The one-dimensional soft-Coulomb model of He₂

Four electrons on a continuous line repel by w(r) = 1/√(r² + 0.5625), in atomic units. Fixed nuclei of charges 2 and 2 at x = −1 and 1 attract each with v(x) = −2/√((x + 1)² + 0.5625) − 2/√((x − 1)² + 0.5625). E is the lowest singlet, and E′ the lowest triplet. Nuclear repulsion is not included.

Bounds, including those on v and orbital energies, are rounded outwards (lower ones down, upper ones up). Gaps come from the printed numbers.

Cutting the line at ±21 with Neumann conditions can only lower E, and v ≥ −0.191 outside. With one, two, three or four electrons out there, their repulsion dropped and the rest bounded as below, the energy is at least −6.801 − 0.191 = −6.992, −5.506 − 2 × 0.191 = −5.888, −3.159 − 3 × 0.191 = −3.732 or −4 × 0.191 = −0.764. So a lower bound for |x| < 21 holds on the whole line, up to −6.992.

At the nuclei, v(1) = −2/√4.5625 − 8/3 = −3.603. Inside the cuts, orbitals 1 to 5 have energies of at least −3.159, −2.536, −1.639, −1.137, −0.812. Dropping w gives E ≥ −2 × 3.159 − 2 × 2.536 = −11.390.

A preliminary trial state gives E ≤ −7.43. Bazley's inequality w ≥ P[P(w + c)⁻¹P]⁻¹P − c holds for any projection P and shift c > 0. If P keeps the orbital products with energy under the cutoff −7.43 + 6c, all others stay at or above −7.43, and a finite matrix gives the bound. Projected singly, the pairs in the orbitals (1,1,2,2), even or odd under exchange, would trade means for harmonic means:
pair | number | ⟨w⟩ | 1/⟨1/(w + 0.02)⟩ − 0.02
(1,1) even | 1 | 0.877 | 0.753
(1,2) odd | 3 | 0.752 − 0.206 ≈ 0.546 | 0.486
(1,2) even | 1 | 0.752 + 0.206 ≈ 0.958 | 0.848
(2,2) even | 1 | 0.733 | 0.553
First order is about −11.390 + 0.877 + 3 × 0.546 + 0.958 + 0.733 ≈ −7.184. The cutoff −7.31 keeps 133 singlets and gives −7.486. The best trial state's main configurations in the first eight orbitals have these uncertified weights.
orbitals | energy | in that matrix's lowest state | in the best trial state
(1,1,2,2) | −2 × 3.159 − 2 × 2.536 = −11.390 | 0.8166 | 0.8044
(1,1,2,4) | −2 × 3.159 − 2.536 − 1.137 = −9.991 | 0.1075 | 0.1160
(1,2,2,3) | −3.159 − 2 × 2.536 − 1.639 = −9.870 | 0.0666 | 0.0668
(1,1,3,3) | −2 × 3.159 − 2 × 1.639 = −9.596 | 0.0060 | 0.0071
(1,2,3,4) | −3.159 − 2.536 − 1.639 − 1.137 = −8.471 | 0.0013 | 0.0015
(1,1,4,4) | −2 × 3.159 − 2 × 1.137 = −8.592 | 0.0005 | 0.0006
(1,2,2,5) | −3.159 − 2 × 2.536 − 0.812 = −9.043 | 0.0002 | 0.0003
all others | – | 0.0013 | 0.0033

Rayleigh–Ritz with walls at ±21 gives upper bounds, and gaps are relative to w's effect, 3.95.
c | cutoff | Neumann states | lower | upper | gap | time
0.02 | −7.31 | 133 | −7.486 | −7.434 | 1.3% | 0.20 s
0.15 | −6.53 | 335 | −7.466 | −7.438 | 0.71% | 0.35 s
0.3 | −5.63 | 850 | −7.455 | −7.439 | 0.41% | 0.90 s
So −7.455 ≤ E ≤ −7.439. Removing electrons in turn (the least spin is lowest, by Lieb–Mattis) leaves He₂⁺ in [−6.7972, −6.7918], costing 0.6418 to 0.6632, then He₂²⁺ in [−5.50536, −5.50523], costing 1.28644 to 1.29197, then He₂³⁺ in [−3.15804, −3.15803], costing 2.34719 to 2.34733.

The same method encloses the other state.
state | bound without w (inside the cuts) | main orbitals and weight | lower | upper | minus E
lowest triplet | −10.493 | (1,1,2,3), 51% | −7.021 | −7.007 | [0.418, 0.448]

Moving the two nuclei gives:
distance | nuclear repulsion | that plus E | E′ − E
1 | 4w(1) = 3.2000 | [−4.955, −4.927] | [0.220, 0.275]
1.5 | 4w(1.5) = 2.3851 | [−5.399, −5.374] | [0.311, 0.364]
2 | 4w(2) = 1.8727 | [−5.583, −5.566] | [0.418, 0.448]
2.5 | 4w(2.5) = 1.5325 | [−5.673, −5.651] | [0.481, 0.535]
3.5 | 4w(3.5) = 1.1175 | [−5.733, −5.711] | [0.560, 0.613]
The total falls at each step outwards.